Levels of the one-dimensional well 1/(1 + x²)³, from integrals of the potential

On the whole line, H = −d²/dx² − g v(x), with v = 1/(1 + x²)³. Write its levels as −κ², with κ₁ > κ₂ > …. Bound κ₁ for g = 0.8, 2.5, 5.6, 10, 20 and 50, using only integrals of v and its derivatives. Relative errors are in brackets.

Bounds are rounded outwards (lower ones down, upper ones up). Percentages come from the printed numbers.

The Faddeev–Zakharov trace identities say that Σκ = I₁ + m₀, Σκ³ = I₃ − 3m₂, Σκ⁵ = I₅ + 5m₄ and Σκ⁷ = I₇ − 7m₆. The I are the Korteweg–de Vries integrals below, and mₙ = −∫₀^∞ kⁿ ln|t(k)| dk/π, where t is the transmission amplitude. Since |t| ≤ 1, the mₙ are moments of a positive measure, and dropping them gives bounds that alternate in direction.

Here v′ = −6x/(1 + x²)⁴ and v″ = 6(7x² − 1)/(1 + x²)⁵. Over the whole line, and enclosed in interval arithmetic,
∫v = 3π/8 ≈ 1.178097
∫v² = 63π/256 ≈ 0.7731263
∫v³ = 6435π/32768 ≈ 0.6169479
∫v⁴ = 88179π/524288 ≈ 0.5283785
∫v′² = 297π/512 ≈ 1.822369
∫vv′² = 21879π/65536 ≈ 1.0488114
∫v″² = 1287π/256 ≈ 15.793866

I₁ = (1/4)∫gv ≈ 0.2945243g
I₃ = (3/16)∫g²v² ≈ 0.1449612g²
I₅ = (5/32)∫(g³v³ − g²v′²/2) ≈ 0.09639811g³ − 0.1423726g²
I₇ = (35/256)∫(g⁴v⁴ − 2g³vv′² + g²v″²/5) ≈ 0.07223925g⁴ − 0.2867844g³ + 0.4318635g²

For g ≤ 5.6 there is exactly one level: I₁ > 0 requires one, a wall at x = 0 removes at most one, and a validated node count finds none on either side of it. So κ₁ lies above I₁ and I₅^(1/5) (if I₅ > 0), and below I₃^(1/3) and I₇^(1/7). Cauchy–Schwarz does better: m₂² ≤ m₀m₄ raises the lower bound, and m₄² ≤ m₂m₆ lowers the upper one. Errors are measured from the middle of the node count's interval.
- g = 0.8: the four integrals are about 0.235619, 0.0927752, −0.0417626 and 0.159148. So κ₁ is above 0.235 (39%), and below 0.453 (19%) and 0.770 (101%). Cauchy–Schwarz leaves 0.293 (23%) to 0.425 (11%), and node counting gives 0.3822 < κ₁ < 0.3823.
- g = 2.5: the four integrals are about 0.736311, 0.906008, 0.616392 and 1.03999. So κ₁ is above 0.736 (22%) and 0.907 (3.5%), and below 0.968 (3.0%) and 1.006 (7.0%). Cauchy–Schwarz leaves 0.921 (2.0%) to 0.9482 (0.87%), and node counting gives 0.94004 < κ₁ < 0.94005.
- g = 5.6: the four integrals are about 1.649336, 4.545983, 12.46425 and 34.22297. So κ₁ is above 1.6493 (0.43%) and 1.65627 (0.0068%), and below 1.65657 (0.011%) and 1.65649 (0.0065%). Cauchy–Schwarz leaves 1.656289 (0.0056%) to 1.656400 (0.0011%), and node counting gives 1.656382 < κ₁ < 1.656383.

With any number of levels, κ₁³ ≤ I₃, κ₁⁷ ≤ I₇ and κ₁² ≥ I₅/I₃. If κ₁³ has to exceed I₃/2, then κ₁⁵ + (I₃ − κ₁³)^(5/3) ≥ I₅ is stronger.
- g = 10: the four integrals are about 2.94524, 14.4961, 82.1609 and 478.794. So κ₁ is below 2.439 (1.0%) and 2.41479 (0.012%), and above 2.380 (1.4%) and 2.41361 (0.037%). As I₁ exceeds the best upper bound, there are at least two levels. Node counting gives 2.414505 < κ₁ < 2.414506, and numerically κ ≈ 2.4145 and 0.71298, whose cubes make up 99.6% of I₃.
- g = 20: the four integrals are about 5.89049, 57.9845, 714.236 and 9436.75. So κ₁ is below 3.88 (5.1%) and 3.6969 (0.18%), and above 3.50 (5.2%) and 3.68973 (0.016%). As I₁ exceeds the best upper bound, there are at least two levels. Node counting gives 3.690322 < κ₁ < 3.690323, and numerically κ ≈ 3.6903, 1.9720 and 0.34644, whose cubes make up 99.97% of I₃.
- g = 50: the four integrals are about 14.7262, 362.403, 11693.8 and 416727. So κ₁ is below 7.13 (14%) and 6.351 (1.5%), and above 5.68 (9.2%) and 5.87 (6.2%). As I₁ exceeds twice the best upper bound, there are at least three levels. Node counting gives 6.2584 < κ₁ < 6.2585, and numerically κ ≈ 6.2584, 4.5314, 2.8243 and 1.1889, whose cubes make up all but at most 0.01% of I₃.